Counting the bound states of the Pöschl–Teller well

In the continuum in three dimensions, H = −∇² + V(r) (ħ = 1, mass ½), with V(r) = −42 sech²(r). For E = 0, −8 and −17, limit the number N(ℓ) of levels below E with angular momentum ℓ, and the total Σ(2ℓ + 1)N(ℓ).

Limits and their constants are rounded outwards to the digits shown (lower ones down, upper ones up), before being turned into whole counts. The tables' limits and the percentages come from the printed numbers.

In t = ln r, N(ℓ) counts the levels of −d²/dt² − q below −λ², where λ = ℓ + ½ and q = r²(E − V). At E = 0, q = 42r² sech²(r), which peaks at r ≈ 1.2. As q ≤ 18.45 ≤ 4.5², only ℓ ≤ 3 can count (Hardy). Each nodal interval needs its own share of ∫q₊^p dt, where q₊ = max(q, 0) (Bargmann for p = 1, otherwise Glaser–Martin–Grosse–Thirring):
∫q₊ dt ≈ 29.112, times 1/2, gives N ≤ 14.56/λ
∫q₊² dt ≈ 367.61, times 3/16, gives N ≤ 68.93/λ³
∫q₊⁴ dt ≈ 87000, times 945/8192, gives N ≤ 10040/λ⁷
∫√q₊ dt ≈ 10.180, times 2/π, gives N ≤ 6.49, as V is monotonic (Calogero–Cohn)
Solvable wells in t, with y ∝ r^b, give both limits. Pöschl and Teller's c + Ay/(1 + y)² has ⌈(√(A + b²/4) − 2√(λ² − c))/b − ½⌉ levels. A negative count means none. Interval arithmetic proves:
(a) Aimed at ℓ = 2, y = (r/1.1)² allows q ≥ −5.89 + 92y/(1 + y)², so N ≥ ⌈4.321 − √(λ² + 5.89)⌉.
(b) Aimed at ℓ = 0, y = (r/0.99)^(5/2) allows q ≥ −1.12 + 68y/(1 + y)², so N ≥ ⌈2.836 − 4√(λ² + 1.12)/5⌉.
(c) Aimed at ℓ = 2, y = (r/1.1)^(5/2) allows q ≤ 0.86 + 76y/(1 + y)², so N ≤ ⌈3.023 − 4√(λ² − 0.86)/5⌉ for λ² > 0.86.
(d) Aimed at ℓ = 0, y = r^(5/2) allows q ≤ 0.17 + 92y/(1 + y)², so N ≤ ⌈3.370 − 4√(λ² − 0.17)/5⌉.
The table has the three integral limits that depend on λ, which are to be rounded down, and the lettered ones, which are to be rounded up. Then come the range that all the limits prove, Calogero and Cohn's included, and the true N from a validated node count.
ℓ | p=1 | p=2 | p=4 | (a) | (b) | (c) | (d) | proved | N
0 | 29.2 | 552 | 1290000 | 1.84 | 1.89 | none | 3.15 | 2–4 | 3
1 | 9.71 | 20.5 | 588 | 1.46 | 1.36 | 2.08 | 2.22 | 2–3 | 2
2 | 5.83 | 4.42 | 16.5 | 0.83 | 0.66 | 1.17 | 1.40 | 1–2 | 1
3 | 4.16 | 1.61 | 1.57 | 0.06 | −0.09 | 0.33 | 0.59 | 1 | 1
The total, 21, is bracketed by 2 + 6 + 5 + 7 = 20 and 4 + 9 + 10 + 7 = 30. For ℓ ≤ 3, Bargmann alone allows 109, and all the integrals 51. Numerically, as λ rises from ½, N drops at λ ≈ 1.187, 2.489 and 3.727. These have Σλ ≈ 7.403 and Σλ³ ≈ 68.862, which are 51% and 99.9% of their Lieb–Thirring limits, 14.56 and 68.93.

At E = −8, q = 42r² sech²(r) − 8r², which peaks at r ≈ 0.88 and vanishes at 1.47. As q ≤ 10.1 ≤ 3.5², only ℓ ≤ 2 can count. The integrals are about 12.105, 84.158, 6008.2 and 5.7370, so N ≤ 6.053/λ, 15.78/λ³, 693.1/λ⁷ and 3.66.
Morse's c + A(2y − y²) has ⌈(√A − √(λ² − c))/|b| − ½⌉ levels.
(a) Aimed at ℓ = 0, y = (r/0.93)^(3/2) allows q ≥ −0.37 + 8.7(2y − y²), so N ≥ ⌈1.466 − 2√(λ² + 0.37)/3⌉.
(b) Aimed at ℓ = 2, y = (r/0.83)³ allows q ≤ 1.23 + 36.4y/(1 + y)², so N ≤ ⌈1.573 − 2√(λ² − 1.23)/3⌉ for λ² > 1.23.
(c) Aimed at ℓ = 0, y = (r/0.75)^(5/2) allows q ≤ 0.06 + 44y/(1 + y)², so N ≤ ⌈2.200 − 4√(λ² − 0.06)/5⌉.
ℓ | p=1 | p=2 | p=4 | (a) | (b) | (c) | proved | N
0 | 12.2 | 127 | 88800 | 0.94 | none | 1.86 | 1–2 | 2
1 | 4.04 | 4.68 | 40.6 | 0.38 | 0.90 | 1.02 | 1 | 1
2 | 2.43 | 1.01 | 1.14 | −0.25 | 0.08 | 0.21 | 0–1 | 0
The total, 5, is bracketed by 1 + 3 = 4 and 2 + 3 + 5 = 10.

At E = −17, q = 42r² sech²(r) − 17r², which peaks at r ≈ 0.67 and vanishes at 1.02. As q ≤ 4.78 ≤ 2.5², only ℓ ≤ 1 can count. The integrals are about 5.2759, 17.102, 270.30 and 3.7034, so N ≤ 2.638/λ, 3.207/λ³, 31.19/λ⁷ and 2.36.
(a) Aimed at ℓ = 0, y = (r/0.67)² allows q ≥ 4.7(2y − y²), so N ≥ ⌈0.583 − λ/2⌉.
(b) Aimed at ℓ = 1, y = (r/0.61)⁴ allows q ≤ 1.08 + 16.4y/(1 + y)², so N ≤ ⌈0.630 − √(λ² − 1.08)/2⌉ for λ² > 1.08.
(c) Aimed at ℓ = 0, y = (r/0.55)³ allows q ≤ 0.13 + 22y/(1 + y)², so N ≤ ⌈1.142 − 2√(λ² − 0.13)/3⌉.
ℓ | p=1 | p=2 | p=4 | (a) | (b) | (c) | proved | N
0 | 5.28 | 25.7 | 4000 | 0.33 | none | 0.92 | 1 | 1
1 | 1.76 | 0.96 | 1.83 | −0.17 | 0.09 | 0.18 | 0 | 0
The total is exactly 1.